Can H₁₁¹⁰⁺ as a centred pentagonal prism hold together at any size?

Nucleus 1 (charge 1) is at (0,0,0); nuclei 2–6 (charge 1) are at height z = a, 0.85a from the z axis, at azimuths 0°, 72°, …, 288°; nuclei 7–11 (charge 1) are at height z = −a, 0.85a from the z axis, at azimuths 0°, 72°, …, 288°. They are held fixed. An electron in ℝ³, at distances r₁, …, r₁₁ from them, has H = −½Δ − 1/r₁ − … − 1/r₁₁ in atomic units. Does its ground energy E(a), plus the nuclear repulsion, ever fall below hydrogen's −0.5? If the charges are multiplied by t, below which t* does some size fall under the scaled atom's −0.5t²?

Bounds are rounded outwards (lower ones down, upper ones up), with coefficients of −1/a² rounded up and sizes after "up to" rounded down. The gap comes from the printed bounds.

The point group D₅h makes the sites within {2–11} equivalent. The repulsion is u/a with u = 10/0.999 + 10/1.31 + 10/1.62 + 5/2 + 10/2.24 + 10/2.57, which with exact distances is between 34.6 and 34.7. So H₁₁¹⁰⁺ can be bound only where B = a(−0.5 − E) exceeds u.

Large a. For any vector field F, ‖∇ψ + Fψ‖² ≥ 0 shows that E is above the least value of W = potential + ½div F − ½F². Take F radial, of size Z(1 − r²/(0.49a)²), within 0.49a of each nucleus Z, and zero elsewhere. There the other charges Z′, at distances xa, attract by at most Φ/a + Gr/a², with Φ = Σ Z′/x and G = Σ Z′/(x(x − 0.49)). So W ≥ −Z²/2 − Φ/a − Gr/a² + (Z²r²/2 − 2Zr)/(0.49a)². Minimizing over r leaves −Z²/2 − Φ/a − (2 + 0.2401G/Z)²/(0.4802a²). Outside, W is harmonic, and it jumps up on leaving a sphere, so it is no lower. With exact distances and Φ and G rounded up, E is above the least of these:
site 1: Φ = 10/1.31 ≈ 7.62 and G = 10/(1.31×0.822) ≈ 9.27, giving −0.5 − 7.62/a − 37.2/a²;
site 2: Φ = 2/0.999 + 1/1.31 + 2/1.62 + 1/2 + 2/2.24 + 2/2.57 ≈ 6.18 and G = 2/(0.999×0.509) + 1/(1.31×0.822) + 2/(1.62×1.13) + 1/(2×1.51) + 2/(2.24×1.75) + 2/(2.57×2.08) ≈ 7.18, giving −0.5 − 6.18/a − 28.9/a².

Small a. E rises with a (Lieb–Simon) from the united atom's −60.5, so B ≤ u up to a = 34.6/60 ≥ 0.57. Birman–Schwinger floors carry that on. They keep one shell of Sturmians a site, and overstate the attraction by giving all later shells the next one's strength, 1/2:
E(0.57) ≥ −19.3 covers a ≤ 34.6/18.8, so up to 1.8.
From 1.8 on, the large-a formula gives B ≤ 28.3 ≤ 34.6. So no size of this H₁₁¹⁰⁺ is bound. It takes one step with one shell (10 ms) and one step with 2 shells (20 ms).

Charges times t, at size a/t, have t² times the energy and t³ times the repulsion, so t* = sup B/u. (Below it the cluster beats one atom and bare nuclei, though it may still break up in other ways.) The floors below use 16 shells, or where starred Neumann bracketing with a sphere around each nucleus. Between rows E rises, and a²E lies above its chord, being a minimum of functions linear in a. That gives a ceiling on B throughout the stretch from the row before. The last column, from Gaussians, is uncertified.
a | E ≥ | B ≤ | B ≤, throughout | B ≈
0.5 | −13.78 | 6.64 | 6.89 | 6.64
1 | −7.884 | 7.39 | 7.39 | 7.38
1.5 | −5.581 | 7.63 | 7.63 | 7.62
2 | −4.348 | 7.70 | 7.70 | 7.69
2.5 | −3.583 | 7.71 | 7.72 | 7.70
3 | −3.065 | 7.70 | 7.72 | 7.68
4 | −2.419 | 7.68 | 7.73 | 7.64
5 | −2.039 | 7.70 | 7.72 | 7.63
6 | −1.793 | 7.76 | 7.77 | 7.62
8 | −1.506 | 8.05 | 8.05 | 7.62
10 | −1.361 | 8.61 | 8.61 | 7.62
12 | −1.294 | 9.53 | 9.53 | 7.62
15 | −1.168* | 10.02 | 10.02 | 7.62
20 | −0.9740 (large-a formula) | 9.48 | 10.03 | 7.62
Beyond 20, the large-a formula gives B ≤ 9.48. At a = 2.5 a Sturmian trial function has E ≤ −3.577, so B reaches 7.69. The ceiling 10.03 comes from 15 ≤ a ≤ 20, where B is really about 7.62, so most of the slack there is in the floors. So 7.69/34.7 ≤ t* ≤ 10.03/34.6, or t* is in [0.221, 0.290], a gap of 31% of the lower end.